Two-electron density-matrix bounds for HPOH⁻, (6e, 6o)

The model geometry is C1, with these bond lengths in Å: P–O 1.78; O–H1 0.96; P–H2 1.47. Angles: H1–O–P 103°, H2–P–O 98°. Dihedral: H1–O–P–H2 −90°. H is the Coulomb Hamiltonian of 6 electrons in the 6 natural orbitals of a singlet CASSCF/def2-SVP solution, with 10 inner orbitals kept full. This finite model is defined by its integrals in double precision, and its lower bounds say nothing about the continuum.

Orbitals (main atomic weights):
1: σ(P–H2); P 3p 43%, H2 1s 43%
2: σ(O–H1); O 2p 61%, H1 1s 25%
3: σ(P–O); O 2p 63%, P 3p 20%
4: σ*(P–O, P–H2); P 3p 42%, H2 1s 14%, O 2p 14%, non-valence 14%
5: σ*(O–H1); H1 1s 58%, O 2p 24%, non-valence 10%
6: σ*(P–H2); P 3p 52%, H2 1s 28%, non-valence 13%

The determinant Φ with occupations |222000⟩ lies at −416.5385 hartree. E is H's lowest singlet eigenvalue, in millihartree (mEh) from there, and −E will be called the correlation energy. How closely does each positivity condition bound E, and what does it forbid?

Energy bounds are rounded outwards (lower ones down, upper ones up). The gaps and percentages that follow come from the printed numbers, and are rounded down where marked ≥.

⟨H⟩ is linear in the one- and two-electron density matrices (the moments), so its minimum under conditions that every state obeys is a lower bound, here certified in interval arithmetic. The minimizing moments are called the optimum. With annihilators a, occupations n = a†a and their total N, ⟨B†B⟩ ≥ 0 for any linear combination B of monomials aa (D), a†a† (Q) or a†a (G). For aaa (T1) or a†aa (T2), the three-electron terms cancel in ⟨B†B + BB†⟩ ≥ 0. The moments are spin-invariant, and obey the sum rules ⟨X(N − 6)⟩ = ⟨XS_z⟩ = 0 for X = 1 or a†a. So the 6 electrons form 6 singlet and 9 triplet pairs, as do the 6 holes. The 372 distinct moments fill blocks of these sizes.
operators | size
D, Q, spin 0 | 21
D, Q, spin 1 | 15
G, spin 0 | 36
G, spin 1 | 36
T1, spin 1/2 | 70
T1, spin 3/2 | 20
T2, spin 1/2 | 216
T2, spin 3/2 | 90

H couples Φ by V = 171 mEh to a function with occupations |202020⟩ that lies Δ = 2034 above it, so those two alone reach about Δ/2 − √(V² + Δ²/4) = −14. Full CI (175 singlet functions) gives a state Ψ with the leading weights |222000⟩ 0.964, |202020⟩ 0.0058, |220200⟩ 0.0037, |022002⟩ 0.0033, |211110⟩ 0.0030, |022101⟩ 0.0026 and occupations 1.978, 1.976, 1.973, 0.027, 0.025, 0.021. Ψ proves E ≤ −69.5309 and is numerically exact, so a lower bound's gap to that is its own slack. Among cheaper upper bounds, CISD (55 functions) gives −67.84, CISDT (120 functions) gives −67.87 and CISDTQ (165 functions) gives −69.5191.

In the ladder, Pauli caps each spin orbital at one electron. An eigenvalue is the least value of a condition's mean square over B with coefficients of norm 1, and the last column has those below −10⁻⁵ of the next two conditions, at each optimum.
conditions | E ≥ | gap | gap over −E | seconds | eigenvalues
D | −2498 | 2428.4691 | 3493% | 0.07 | Q −2.0, G −6.0
D+Pauli | −1661 | 1591.4691 | 2289% | 0.09 | Q −1.0, G −2.8
DQ | −196.9 | 127.3691 | 183% | 0.1 | G −0.25, T1 −0.11
DG | −72.71 | 3.1791 | 4.6% | 0.2 | Q −0.018, T1 −0.015
DQG | −71.470 | 1.9391 | 2.8% | 0.2 | T1 −0.0027, T2 −0.0044
DQG+T1 | −70.086 | 0.5551 | 0.80% | 0.5 | T2 −0.0032
DQG+T2 | −69.6464 | 0.1155 | 0.17% | 1.8 | –
DQG+T1+T2 | −69.6457 | 0.1148 | 0.17% | 1.9 | –

D alone lets orbital 2 [σ(O–H1)] hold 2.69 electrons, and Pauli closes 34% of the D gap.

The D+Pauli optimum violates Q, for example on orbital 2 [σ(O–H1)]. For B = a†₂↑a†₂↓, B†B = (1−n₂↑)(1−n₂↓) = 1 − n₂↑ − n₂↓ + n₂↑n₂↓ has the mean 0.007 in Ψ, but −0.528 in that optimum. In all, Q closes 92% of the D+Pauli gap. Imposing this inequality alone gives E ≥ −1621, or 2.7% of the gain from Q.

The DQ optimum violates G, for example on orbitals 2 [σ(O–H1)], 3 [σ(P–O)], 4 [σ*(P–O, P–H2)] and 5 [σ*(O–H1)]. Take B₁ = a†₄↑a₃↑, B₂ = a†₄↓a₃↓, B₃ = a†₂↑a₅↑ and B₄ = a†₂↓a₅↓.
rounded mean of | Ψ | DQ
B₁†B₁ = n₃↑(1−n₄↑) = n₃↑ − n₃↑n₄↑ | 0.981 | 0.960
B₂†B₂ = n₃↓(1−n₄↓) = n₃↓ − n₃↓n₄↓ | 0.981 | 0.960
B₃†B₃ = (1−n₂↑)n₅↑ = n₅↑ − n₂↑n₅↑ | 0.010 | 0.038
B₄†B₄ = (1−n₂↓)n₅↓ = n₅↓ − n₂↓n₅↓ | 0.010 | 0.038
B₁†B₂ = a†₃↑a₄↑a†₄↓a₃↓ = −a†₃↑a†₄↓a₄↑a₃↓ | 0.001 | 0.000
B₁†B₃ = a†₃↑a₄↑a†₂↑a₅↑ = −a†₂↑a†₃↑a₅↑a₄↑ | −0.025 | −0.178
B₁†B₄ = a†₃↑a₄↑a†₂↓a₅↓ = −a†₂↓a†₃↑a₅↓a₄↑ | −0.029 | −0.148
B₂†B₃ = a†₃↓a₄↓a†₂↑a₅↑ = −a†₂↑a†₃↓a₅↑a₄↓ | −0.029 | −0.148
B₂†B₄ = a†₃↓a₄↓a†₂↓a₅↓ = −a†₂↓a†₃↓a₅↓a₄↓ | −0.025 | −0.178
B₃†B₄ = a†₅↑a₂↑a†₂↓a₅↓ = −a†₂↓a†₅↑a₅↓a₂↑ | 0.002 | 0.000
For B = B₁ + B₂ + 3B₃ + 3B₄, the last column gives ⟨B†B⟩ = 0.960 + 0.960 + 9×0.038 + 9×0.038 + 2×0.000 − 6×0.178 − 6×0.148 − 6×0.148 − 6×0.178 + 18×0.000 = −1.308, against 1.532 in Ψ. In all, G closes 98% of the DQ gap. Imposing this 4×4 block alone gives E ≥ −188.7, or 6.5% of the gain from G. All of G on these 4 orbitals gives E ≥ −163.1, or 27% of that gain.

The DG optimum violates Q, for example on orbitals 1 [σ(P–H2)], 3 [σ(P–O)] and 4 [σ*(P–O, P–H2)]. Take B₁ = a†₄↑a†₄↓, B₂ = a†₁↑a†₁↓ and B₃ = a†₃↑a†₃↓.
rounded mean of | Ψ | DG
B₁†B₁ = (1−n₄↑)(1−n₄↓) = 1 − n₄↑ − n₄↓ + n₄↑n₄↓ | 0.9800 | 0.9819
B₂†B₂ = (1−n₁↑)(1−n₁↓) = 1 − n₁↑ − n₁↓ + n₁↑n₁↓ | 0.0081 | 0.0067
B₃†B₃ = (1−n₃↑)(1−n₃↓) = 1 − n₃↑ − n₃↓ + n₃↑n₃↓ | 0.0075 | 0.0065
B₁†B₂ = a₄↓a₄↑a†₁↑a†₁↓ = a†₁↑a†₁↓a₄↓a₄↑ | −0.0436 | −0.0626
B₁†B₃ = a₄↓a₄↑a†₃↑a†₃↓ = a†₃↑a†₃↓a₄↓a₄↑ | −0.0613 | −0.0676
B₂†B₃ = a₁↓a₁↑a†₃↑a†₃↓ = a†₃↑a†₃↓a₁↓a₁↑ | 0.0023 | −0.0042
For B = B₁ + 5B₂ + 5B₃, the last column gives ⟨B†B⟩ = 0.9819 + 25×0.0067 + 25×0.0065 − 10×0.0626 − 10×0.0676 − 50×0.0042 = −0.2001, against 0.4360 in Ψ. In all, Q closes 39% of the DG gap. Imposing this 3×3 block alone gives E ≥ −72.69, or 1.6% of the gain from Q. All of Q on these 3 orbitals gives E ≥ −72.66, or 4.0% of that gain.

The DQG optimum violates T1, for example on orbitals 2 [σ(O–H1)], 3 [σ(P–O)] and 5 [σ*(O–H1)]. Take B₁ = a₅↑a₃↓a₃↑ and B₂ = a₅↑a₃↓a₂↑ (braces are anticommutators).
rounded mean of | Ψ | DQG
{B₁†, B₁} = n₃↑n₃↓n₅↑ + (1−n₃↑)(1−n₃↓)(1−n₅↑) = 1 − n₃↑ − n₃↓ − n₅↑ + n₃↑n₃↓ + n₃↑n₅↑ + n₃↓n₅↑ | 0.0131 | 0.0119
{B₂†, B₂} = n₂↑n₃↓n₅↑ + (1−n₂↑)(1−n₃↓)(1−n₅↑) | 0.0022 | 0.0011
{B₁†, B₂} = [n₃↓n₅↑ − (1−n₃↓)(1−n₅↑)]a†₃↑a₂↑ = −(1 − n₃↓ − n₅↑)a†₃↑a₂↑ | −0.0047 | −0.0043
In the last column the cross term's size exceeds the Cauchy–Schwarz limit √(0.0119×0.0011) = 0.0036. For B = B₁ + 3B₂, ⟨B†B + BB†⟩ = 0.0119 + 9×0.0011 − 6×0.0043 = −0.0040, against 0.0047 in Ψ. In all, T1 closes 71% of the DQG gap. Imposing this 2×2 block alone gives E ≥ −71.454, or 1.2% of the gain from T1. All of T1 on these 3 orbitals gives E ≥ −71.420, or 3.6% of that gain.

The DQG optimum violates T2, for example on orbitals 2 [σ(O–H1)], 3 [σ(P–O)], 4 [σ*(P–O, P–H2)] and 5 [σ*(O–H1)]. Take B₁ = a†₄↓a₅↑a₃↑, B₂ = a†₂↓a₃↑a₂↑ and B₃ = a†₄↓a₅↑a₂↑.
rounded mean of | Ψ | DQG
{B₁†, B₁} = n₃↑(1−n₄↓)n₅↑ + (1−n₃↑)n₄↓(1−n₅↑) = n₄↓ − n₃↑n₄↓ + n₃↑n₅↑ − n₄↓n₅↑ | 0.0136 | 0.0113
{B₂†, B₂} = n₂↑(1−n₂↓)n₃↑ + (1−n₂↑)n₂↓(1−n₃↑) | 0.0027 | 0.0027
{B₃†, B₃} = n₂↑(1−n₄↓)n₅↑ + (1−n₂↑)n₄↓(1−n₅↑) | 0.0030 | 0.0019
{B₁†, B₂} = −[n₃↑ + (1−n₃↑)]a†₂↓a†₅↑a₄↓a₂↑ = −a†₂↓a†₅↑a₄↓a₂↑ | −0.0015 | −0.0011
{B₁†, B₃} = [(1−n₄↓)n₅↑ − n₄↓(1−n₅↑)]a†₃↑a₂↑ = −(n₄↓ − n₅↑)a†₃↑a₂↑ | −0.0060 | −0.0051
{B₂†, B₃} = [n₂↑ + (1−n₂↑)]a†₃↑a†₄↓a₅↑a₂↓ = a†₃↑a†₄↓a₅↑a₂↓ | 0.0011 | 0.0022
For B = B₁ − B₂ + 2B₃, the last column gives ⟨B†B + BB†⟩ = 0.0113 + 0.0027 + 4×0.0019 + 2×0.0011 − 4×0.0051 − 4×0.0022 = −0.0054, against 0.0029 in Ψ. In all, T2 closes 94% of the DQG gap. Imposing this 3×3 block alone gives E ≥ −71.432, or 2.1% of the gain from T2. All of T2 on these 4 orbitals gives E ≥ −71.214, or 14% of that gain.

T2 closes 79% of the DQG+T1 gap. Its eigenvalue −0.0032 at that optimum belongs to B = 0.37 n₆↓a₁↑ + 0.37 n₆↑a₁↑ − 0.34 n₁↓a₁↑ + 0.25 a†₄↑a₆↑a₁↑ + 0.24 a†₄↓a₆↓a₁↑ + …

The optima's moments, here and above, are uncertified. In this selection, n with no arrow counts both spins, and S is an orbital's spin.
rounded mean of | Ψ | DQG+T1+T2 | DQG+T1 | DQG | DQ
n₁ | 1.978 | 1.978 | 1.978 | 1.977 | 1.958
n₂ | 1.976 | 1.976 | 1.975 | 1.974 | 1.923
n₃ | 1.973 | 1.973 | 1.973 | 1.973 | 1.924
n₄ | 0.027 | 0.028 | 0.028 | 0.028 | 0.070
n₅ | 0.025 | 0.025 | 0.025 | 0.026 | 0.079
n₆ | 0.021 | 0.021 | 0.021 | 0.022 | 0.047
a†₅↑a†₅↓a₂↓a₂↑ | −0.077 | −0.077 | −0.078 | −0.082 | −0.164
a†₄↑a†₄↓a₃↓a₃↑ | −0.061 | −0.061 | −0.061 | −0.064 | −0.119
a†₆↑a†₆↓a₁↓a₁↑ | −0.058 | −0.058 | −0.057 | −0.058 | −0.088
S₄·S₆ | −0.006 | −0.006 | −0.006 | −0.005 | −0.009

So −69.6457 ≤ E ≤ −69.5309. CISD provably holds at least 67.84/71.470 ≥ 94.9% of the correlation energy by DQG, and 67.84/69.6457 ≥ 97.4% by DQG+T1+T2.